An electron in a disc with a harmonic potential: hypervirial bounds

In effective atomic units, H = −½∇² + 0.125r² acts in the 2D continuum region r < 3, with ψ = 0 at r = 3. States go as e^(imφ). Use moments of the density to locate E, the lowest level with m = −3, and its force on the wall at r = R = 3, meaning −∂E/∂R at fixed potential. Levels are counted within that sector.

Bounds, including intermediate ones, are rounded outwards (lower ones down, upper ones up), and the e at which the search starts is rounded down. Gaps come from the printed numbers.

With r = 3x and e = 18E, u = √r × (radial function) obeys −u″ + Qu = eu, where Q = (35/4)/x² + (81/4)x². Let ∫u² dx = 1 and w = u′(1)². For g(0) = 0, the commutator with g∂ + ∂g gives ⟨Dg⟩ = g(1)w, where Dg = ½g‴ + 2(e − Q)g′ − Q′g. So
  g = x: w = 2e − 81⟨x²⟩
  g = x²: w = 4e⟨x⟩ − (35/2)⟨1/x⟩ − (243/2)⟨x³⟩
  g = x³: w = 6e⟨x²⟩ − 32 − 162⟨x⁴⟩
  g = x⁴: w = 8e⟨x³⟩ − (81/2)⟨x⟩ − (405/2)⟨x⁵⟩
  g = x⁵: w = 10e⟨x⁴⟩ − 40⟨x²⟩ − 243⟨x⁶⟩
  g = x⁶: w = 12e⟨x⁵⟩ − (55/2)⟨x³⟩ − (567/2)⟨x⁷⟩
  g = x⁷: w = 14e⟨x⁶⟩ − 324⟨x⁸⟩
  g = x⁸: w = 16e⟨x⁷⟩ + (91/2)⟨x⁵⟩ − (729/2)⟨x⁹⟩
If Dg > 0 inside and g(1) ≤ 0, the two sides have opposite signs, so no level has that e. Dg is linear in e, so checking two energies excludes all between. The windows below are placed knowing the levels, from local-energy bounds.

Since 0.125r² ≥ 0, and the lowest level without it is at least 2.261, E ≥ 2.261. The search therefore starts at e = 40.

g = 2x − 15x² + 57x³ − 101x⁴ + 80x⁵ − 23x⁶ has g(1) = 0 and
  x·Dg = e(4x − 60x² + 342x³ − 808x⁴ + 800x⁵ − 276x⁶) + 525/2 − 1824x + (8181/2)x² − 3362x³ + 2455x⁴ − 9234x⁵ + (40905/2)x⁶ − 19440x⁷ + (13041/2)x⁸.
At e = 40 that is 525/2 − 1664x + (3381/2)x² + 10318x³ − 29865x⁴ + 22766x⁵ + (18825/2)x⁶ − 19440x⁷ + (13041/2)x⁸, which stays above 0.9 on 0 < x < 1, coming closest near x = 1.
At e = 42 that is 525/2 − 1656x + (3141/2)x² + 11002x³ − 31481x⁴ + 24366x⁵ + (17721/2)x⁶ − 19440x⁷ + (13041/2)x⁸, which stays above 0.48 on 0 < x < 1, coming closest near x = 0.70.
This excludes 40 ≤ e ≤ 42.

g = 10x − 95x² + 389x³ − 819x⁴ + 912x⁵ − 510x⁶ + 113x⁷ has g(1) = 0 and
  x·Dg = e(20x − 380x² + 2334x³ − 6552x⁴ + 9120x⁵ − 6120x⁶ + 1582x⁷) + 3325/2 − 12448x + (66339/2)x² − 37290x³ + (51135/2)x⁴ − 63018x⁵ + (331695/2)x⁶ − 221616x⁷ + 144585x⁸ − 36612x⁹.
At e = 42 that is 3325/2 − 11608x + (34419/2)x² + 60738x³ − (499233/2)x⁴ + 320022x⁵ − (182385/2)x⁶ − 155172x⁷ + 144585x⁸ − 36612x⁹, which stays above 2 on 0 < x < 1, coming closest near x = 0.92.
At e = 45 that is 3325/2 − 11548x + (32139/2)x² + 67740x³ − (538545/2)x⁴ + 347382x⁵ − (219105/2)x⁶ − 150426x⁷ + 144585x⁸ − 36612x⁹, which stays above 0.31 on 0 < x < 1, coming closest near x = 0.68.
This excludes 42 ≤ e ≤ 45.

g = 8x − 125x² + 831x³ − 2910x⁴ + 5647x⁵ − 6070x⁶ + 3377x⁷ − 758x⁸ has g(1) = 0 and
  x·Dg = e(16x − 500x² + 4986x³ − 23280x⁴ + 56470x⁵ − 72840x⁶ + 47278x⁷ − 12128x⁸) + 4375/2 − 26592x + 117855x² − 226528x³ + (364225/2)x⁴ − 134622x⁵ + 554786x⁶ − 1372221x⁷ + 1720845x⁸ − 1094148x⁹ + 276291x¹⁰.
At e = 63 that is 4375/2 − 25584x + 86355x² + 87590x³ − (2569055/2)x⁴ + 3422988x⁵ − 4034134x⁶ + 1606293x⁷ + 956781x⁸ − 1094148x⁹ + 276291x¹⁰, which stays above 1.1 on 0 < x < 1, coming closest near x = 0.75.
At e = 74 that is 4375/2 − 25408x + 80855x² + 142436x³ − (3081215/2)x⁴ + 4044158x⁵ − 4835374x⁶ + 2126351x⁷ + 823373x⁸ − 1094148x⁹ + 276291x¹⁰, which stays above 1 on 0 < x < 1, coming closest near x = 0.48.
This excludes 63 ≤ e ≤ 74.

Local-energy bounds show that the lowest level is the only one between e = 45 and 63, with the next Δ ≈ 53.3 higher. For each degree of g, linear programs extend chains of excluded windows inwards from those two values until the steps become small, each aimed part of the way to the known level and checked exactly. On what is left, any g with g(1) = 1 puts w between the extremes of Dg.
degree | new windows | e ≥ | e ≤ | gap/Δ | w ≥ | w ≤ | seconds
4 | 0 | 45 | 63 | 0.34 | 52 | 92 | 0.06
6 | 0 | 45 | 63 | 0.34 | 53 | 92 | 0.09
8 | 8 | 48.2 | 52.1 | 0.073 | 60.3 | 68.5 | 0.3
10 | 10 | 49.67 | 50.18 | 0.0096 | 63.4 | 64.6 | 0.4
12 | 10 | 49.863 | 49.912 | 9.2e-4 | 63.86 | 63.97 | 0.5
14 | 12 | 49.8894 | 49.8934 | 7.5e-5 | 63.9218 | 63.9301 | 0.7
The best of these give 2.77163 ≤ E ≤ 2.77186, and the force w/(2R³) = w/54 lies between 1.18373 and 1.18390.

The eigenfunction has e ≈ 49.89, ⟨x⟩ ≈ 0.6516 and ⟨x²⟩ ≈ 0.4427 (uncertified), so the first relation reads w ≈ 99.78 − 35.86 ≈ 63.9.